Temple and Schur bounds for Fe₃ as a sulfide-bridged triangle

All 3 sites are Fe²⁺ (s = 2). H = Σ J Sᵢ·Sⱼ over 3 bonds (model values, cm⁻¹):
J = 55 on 2–3
J = 50 on 1–2
J = 45 on 1–3
Bound E(S), the lowest energy of total spin S, and find the ground state's spin.

Bounds are rounded outwards (lower ones down, upper ones up), and the terms of Schur's sum are rounded up. Errors and differences come from the printed numbers.

With S(…) summing spins, H is H₀ = 45 S₁·S₃ + 50 S(1,3)·S₂ plus V = 5 S₂·S₃. If S(1,3) has spin a, H₀ has Kambe's levels ε = −2.5 a(a+1) + 25 S(S+1) − 420. Also 5 S₂·S₃ ≥ −5×2×(2 + 1) = −30.

By Weyl, a sector's nth level is at least its nth ε − 30; ρ is this bound for n = 2. Its first Kambe state has ⟨H⟩ = η ≥ E, where each bond of V adds J × projection factors × the dot product of the groups it joins. V's squared elements w to other states follow from 6j symbols, and only nonzero ones are listed. Temple gives E ≥ η − Σw/(ρ − η) if η < ρ. The Schur complement gives E ≥ L if L < ρ and Σ w/(ε − 30 − L) ≤ η − L.

S = 1, 3 multiplets: a = 3 at ε = −400, 2 at −385, 1 at −375.
  η = −400 + 5×(1/2)×(−8) = −420, and ρ = −415.
  To a = 2 at −385: w = 5²×8/5 = 40
  Temple: E ≥ −420 − 40/5 ≥ −428.00.
  Schur: L = −424.31 works, as 40/9.31 ≤ 4.297 ≤ 4.31.

S = 0, 1 multiplet: a = 2 at ε = −435.
  η = −435 + 5×(1/2)×(−6) = −450, which is E.

Diagonalization certifies −421.795 ≤ E(1) ≤ −421.794. Errors from that upper end, relative to η − E ≈ −420 + 421.794 = 1.794, with Schur and Ritz keeping the lowest Kambe states exactly:
  Weyl: ≥ −430 (457%)
  Temple: ≥ −428.00 (346%)
  1 state: ≥ −424.31 (140%), ≤ −420 (100%)
  2 states: ≥ −422.02 (13%), ≤ −421.65 (8.0%)
Second-order perturbation theory, −420 − 40/15 ≈ −422.67, is too low by 49% of η − E.

For other spins Weyl gives E(2) ≥ −350 from a = 4, E(3) ≥ −200 from a = 4, E(4) ≥ 0 from a = 4, and no less for the rest. So S = 0 is lowest, by between −421.795 + 450 = 28.205 and −421.794 + 450 = 28.206 cm⁻¹.